A bound from hypervirial identities for a Coulomb-plus-linear potential in three dimensions

(a) A particle in three dimensions has H = −∇² + V with V = 9r − 10/r (ħ²/2m = 1). E₀ is its lowest energy with angular momentum ℓ = 2. Bound E₀ from below using only the relations between the moments of an eigenstate.
(b) As in (a), with ℓ = 3.

Bounds are rounded outwards (lower ones down, upper ones up). Gaps and percentages come from the rounded numbers as printed.

(a) Writing ψ = r²Yf(r), with Y a spherical harmonic, makes f a radial function in 7 dimensions, with ∇²f = f″ + 6f′/r and weight r⁶.

In an eigenstate the commutator of H with rⁿ⁺¹ d/dr averages to zero. Eliminating f′² by the equation of motion leaves E⟨rⁿ⟩ = ⟨rⁿV + rⁿ⁺¹V′/(2n + 2)⟩ − (n(n − 5)(n + 5)/(4(n + 1)))⟨rⁿ⁻²⟩. A combination of these reads E⟨w⟩ = ⟨wU⟩, and if its weight w(r) is positive then E ≥ inf U.

Here
  n = 1: E⟨r⟩ = ⟨45r²/4 − 15/2 + 3/r⟩
The weight w = r gives wU = 45r²/4 − 15/2 + 3/r, and
  r²(U − 19/8) = 45r³/4 − 19r²/8 − 15r/2 + 3 = (r − 3/5)²(45r/4 + 13/40) + (54/5)(r − 31/60)² ≥ 0
so E₀ ≥ 19/8 > 2.37.

Upper bound. The mean energy of any trial state is at least E₀. Take f = φ = r e^(−4r), so that f′/φ = 1/r − 4. Averaging over the normalized φ², ⟨rⁿ⁺¹⟩/⟨rⁿ⟩ = (n + 9)/8, so ⟨1/r²⟩ = 8/7, ⟨1/r⟩ = 1 and ⟨r⟩ = 9/8. Then
  kinetic = ⟨16 − 8/r + 1/r²⟩ = 16 − 8 + 8/7 = 64/7
  potential = ⟨9r − 10/r⟩ = 81/8 − 10 = 1/8
and E₀ ≤ 64/7 + 1/8 = 519/56 < 9.27.

So 2.37 ≤ E₀ ≤ 9.27, a gap of 68% of the kinetic energy (10.1). Numerically (uncertified) E₀ ≈ 9.192. On the same scale the lower bound misses it by 68%, and the upper by 0.77%.

(b) Writing ψ = r³Yf(r), with Y a spherical harmonic, makes f a radial function in 9 dimensions, with ∇²f = f″ + 8f′/r and weight r⁸.

Eliminating f′² by the equation of motion leaves E⟨rⁿ⟩ = ⟨rⁿV + rⁿ⁺¹V′/(2n + 2)⟩ − (n(n − 7)(n + 7)/(4(n + 1)))⟨rⁿ⁻²⟩.

Here
  n = 1: E⟨r⟩ = ⟨45r²/4 − 15/2 + 6/r⟩
The weight w = r gives wU = 45r²/4 − 15/2 + 6/r, and
  r²(U − 69/8) = 45r³/4 − 69r²/8 − 15r/2 + 6 = (r − 4/5)²(45r/4 + 75/8) + 3r/10 ≥ 0
so E₀ ≥ 69/8 > 8.62.

Upper bound. Take f = φ = r e^(−4r), so that f′/φ = 1/r − 4. Averaging over the normalized φ², ⟨rⁿ⁺¹⟩/⟨rⁿ⟩ = (n + 11)/8, so ⟨1/r²⟩ = 32/45, ⟨1/r⟩ = 4/5 and ⟨r⟩ = 11/8. Then
  kinetic = ⟨16 − 8/r + 1/r²⟩ = 16 − 32/5 + 32/45 = 464/45
  potential = ⟨9r − 10/r⟩ = 99/8 − 8 = 35/8
and E₀ ≤ 464/45 + 35/8 = 5287/360 < 14.69.

So 8.62 ≤ E₀ ≤ 14.69, a gap of 60% of the kinetic energy (10.1). Numerically (uncertified) E₀ ≈ 14.628. On the same scale the lower bound misses it by 59%, and the upper by 0.61%.